A spin glass with unequal bonds on the honeycomb lattice, repeating every 18 sites

The infinite honeycomb lattice consists of the integer points (x, y) with x − y not divisible by 3, with metric R² = x² + xy + y². Spins σ = ±1 have H = −Σ J σσ′, with bonds on the pairs at R² = 1. The couplings have periods (3,3) and (−3,6). A cell's sites are a (1,0), b (0,1), c (2,1), d (0,2), e (1,2), f (3,2), g (−1,3), h (1,3), i (2,3), j (−1,4), k (0,4), l (2,4), m (−2,5), n (0,5), o (1,5), p (−1,6), q (1,6), r (0,7). Two letters name a bond, which may cross into the next cell. Unless listed, J = 1.

Sample 1: J = −1 on bd, fr; J = −2 on gj; J = 2 on ce, cr, fi, fm, hi, jk; J = −3 on lo, no; J = 3 on ap, cp, dg, eh, gq, kn, np, qr.
Sample 2: J = −1 on am, jk, np; J = −2 on ab, fi, fr, lo; J = 2 on de, gj, gq, il, oq; J = −3 on jm; J = 3 on bd, dg, hk.
Sample 3: J = −1 on bl, eh, fr, gq, jk, jm; J = −2 on am, cp, cr, dg, qr; J = 2 on ap, ce, hk, no; J = −3 on fm, kn; J = 3 on bd, gj, oq.
Sample 4: J = −1 on am, ap, ce, eh, fi, fr, gj, jk, jm, np; J = −2 on fm; J = 2 on cr, hk, il, kn, no; J = 3 on bl.

Bound each sample's ground-state energy per cell, E₀, over all configurations of the infinite lattice.

Per cell, E = −S + 2W, where S is the sum of the strengths |J|, and W is that sum over the broken (positive) terms. A loop with a negative product of J is frustrated: it must break a bond. If such loops are weighted so that those through each term add to at most its strength, their total weight is at most W. Those tried here repeat no letter, and loops must close in the infinite lattice.

Sample 1 has S = 54. Its shortest candidates have 6 terms (abdecp, cehifr, cpnoqr, dehkjg), and the best weights give W ≥ 3.
The certificate puts weight 1 on cpnoqr, cehifr, dehkjg. So E₀ ≥ −54 + 2·3 = −48.
Setting σ = +1 only on d, g, o, q, r breaks cr, de, so W = 3 and E₀ = −48. A ground state can break terms with spare strength only at zero density, and here these are ab, am, ap, bd, bl, ce, cp, dg, eh, fi, fm, gj, gq, hi, il, jk, jm, kn, lo, no, np, qr.

Sample 2 has S = 44. Its shortest candidates have 6 terms (abdecp, ablifm, bdgqol, cpnoqr, dehkjg, hilonk), and the best weights give W ≥ 4.
The certificate puts weight 1 on abdecp, bdgqol, dehkjg, hilonk. So E₀ ≥ −44 + 2·4 = −36.
Setting σ = −1 only on b, d, f, g, j, o, p, q, r, and reversing all spins with each step of (−3,6), breaks bl, de, no, so W = 4 and E₀ = −36. Strength is spare on ab, am, bd, cr, dg, fi, fm, fr, gj, gq, hk, il, jm, np, oq, qr.

Sample 3 has S = 46. Its shortest candidates have 6 terms (abdecp, ablifm, bdgqol, cehifr, cpnoqr, dehkjg, fmjgqr, hilonk), and the best weights give W ≥ 9/2. Breaking de, fr, np in every cell and bl, il, lo in 1/2 of the cells would pay for these, but gives amjknoqrcp no break. Allowing up to 10 terms (14 candidates) gives 5.
The certificate puts weight 1 on cpnoqr; 1/2 on abdecp, ablifm, bdgqol, cehifr, dehkjg, fmjgqr, hilonk, amjknoqrcp. So E₀ ≥ −46 + 2·5 = −36.
Setting σ = +1 only on b, c, d, e, m, n, o, q breaks ab, fr, jk, lo, np, so W = 5 and E₀ = −36. The shortest loops proved 90% of W. Strength is spare on am, ap, bd, ce, dg, fm, gj, hk, kn, oq.

Sample 4 has S = 35. Its shortest candidates have 6 terms (ablifm, amjknp, cpnoqr, dehkjg), and the best weights give W ≥ 3.
The certificate puts weight 1 on ablifm, cpnoqr, dehkjg. So E₀ ≥ −35 + 2·3 = −29.
Setting σ = +1 only on e, f, j, p breaks am, cp, de, so W = 3 and E₀ = −29. Strength is spare on ap, bd, bl, ce, cr, fm, fr, gq, hi, hk, il, jm, kn, lo, no.

All this took 0.1 s.